Limits on short-range order in an alloy on the tetragonal lattice of chains

The infinite tetragonal lattice of chains consists of the integer points (x, y, z), with metric R² = 3x² + 3y² + z². A fraction θ of the sites hold solute atoms (n = 1), and the rest host atoms (n = 0). Each symmetry class of pairs has a mean P = ⟨nᵢnⱼ⟩ and a Warren–Cowley parameter α = (P − θ²)/(θ − θ²).

class | R² | example | pairs per site
1 | 1 | (0,0,0) to (0,0,1) | 1
2 | 3 | (0,0,0) to (1,0,0) | 2
3′ | 4 | (0,0,0) to (0,0,2), Δz = ±2 | 1

Bound α₃′ from both sides, over all arrangements with (θ, α₁, α₂) = (2/5, −0.3, −0.6), (1/4, 0.5, −0.3) or (1/5, −0.25, 0.8).

An inequality that holds in every state of a small cluster can be averaged over all the cluster's symmetry images. That makes it a linear constraint on the moments (θ, P₁, P₂, P₃′) in any configuration, periodic or not. Below, a, b, c, … are the values on a cluster's sites, in order, and brackets give the classes of their pairs. Coexisting domains of periodic structures attain any weighted mean of their moments.

For (2/5, −0.3, −0.6), P = (4 + 6α)/25.
Trivially P₁ ≥ 0, so α₁ ≥ −2/3. Let I be solute atoms only where x − y + z ≡ 0 mod 3 (3-site cell, space group C2/m), with moments (1/3, 0, 0, 0). Let II be solute atoms only where x + y + z ≡ 0 mod 2 (2-site cell, space group I4/mmm), with moments (1/2, 0, 0, 1/2). The mixture (3/5) I + (2/5) II attains it.
On the pair a (0,0,0), b (0,0,1) [in class 1], L₁ = ⟨b(1−a)⟩ = θ − P₁ ≥ 0.
P₁ = θ − L₁ ≤ 2/5, so α₁ ≤ 1. Let III be the pure host, with moments (0, 0, 0, 0). Let IV be the pure solute, with moments (1, 1, 1, 1). The mixture (3/5) III + (2/5) IV attains it.

Now fix α₁ = −0.3, so that P₁ = 11/125.
Trivially P₂ ≥ 0, so α₂ ≥ −2/3. Let V be solute atoms only where 2x + 2y + z ≡ 0, 1 mod 4 (4-site cell, space group I4/mmm), with moments (1/2, 1/4, 0, 0). The mixture (1/5) III + (56/125) II + (44/125) V attains it.
On (0,0,0), (1,0,0) [in class 2], L₂ = ⟨b(1−a)⟩ = θ − P₂ ≥ 0.
P₂ = θ − L₂ ≤ 2/5, so α₂ ≤ 1. Let VI be solute atoms only where z ≡ 0 mod 2 (2-site cell, space group P4/mmm), with moments (1/2, 0, 1/2, 1/2). The mixture (36/125) III + (78/125) VI + (11/125) IV attains it.

Now fix α₂ = −0.6, so that P₁ = 11/125 and P₂ = 2/125.
On the straight row a (0,0,0), b (0,0,1), c (0,0,2) [ab, bc in class 1; ac in 3′], the integer N = a+b+c has ⟨N⟩ = 3θ and ⟨N²⟩ = 3θ + 4P₁ + 2P₃′, so (N−1)(N−2) ≥ 0 gives L₃ = 1 − 3θ + 2P₁ + P₃′ ≥ 0.
P₃′ = 3θ + L₃ − 1 − 2P₁ ≥ 3/125, so α₃′ ≥ −17/30. Let VII be solute atoms only where z ≡ 0, 1 mod 4 (4-site cell, space group P4/mmm), with moments (1/2, 1/4, 1/2, 0). The mixture (3/5) I + (6/125) II + (8/25) V + (4/125) VII attains it.
On (0,0,0), (0,0,2) [in class 3′], L₄ = ⟨b(1−a)⟩ = θ − P₃′ ≥ 0.
P₃′ = θ − L₄ ≤ 2/5, so α₃′ ≤ 1. Let VIII be solute atoms only where x + y ≡ 0 mod 2 (2-site cell, space group P4/mmm), with moments (1/2, 1/2, 0, 1/2). The mixture (27/125) III + (78/125) II + (18/125) VIII + (2/125) IV attains it. These bounds on α₃′ span 94% of a lone pair's range, −2/3 to 1.

For (1/4, 0.5, −0.3), P = (1 + 3α)/16, so P₁ = 5/32 and P₂ = 1/160.
On the sites of L₃, (a−b+c)(a−b+c−1) ≥ 0 gives L₅ = θ − 2P₁ + P₃′ ≥ 0.
P₃′ = 2P₁ + L₅ − θ ≥ 1/16, so α₃′ ≥ 0. The mixture (1/2) III + (29/80) V + (1/80) VII + (1/8) VIII attains it.
P₃′ = θ − L₄ ≤ 1/4, so α₃′ ≤ 1. The mixture (81/160) III + (3/16) II + (3/10) VIII + (1/160) IV attains it. These bounds on α₃′ span 75% of a lone pair's range, −1/3 to 1.

For (1/5, −0.25, 0.8), P = (1 + 4α)/25, so P₁ = 0 and P₂ = 21/125.
Trivially P₃′ ≥ 0, so α₃′ ≥ −1/4. Let IX be solute atoms only where z ≡ 0 mod 3 (3-site cell, space group P4/mmm), with moments (1/3, 0, 1/3, 0). The mixture (2/5) III + (12/125) I + (63/125) IX attains it.
P₃′ = θ − L₄ ≤ 1/5, so α₃′ ≤ 1. The mixture (3/5) III + (8/125) II + (42/125) VI attains it. These bounds on α₃′ span 100% of a lone pair's range, −1/4 to 1.

The searches whose results were kept took 0.02 s, with candidate clusters and inequalities already listed.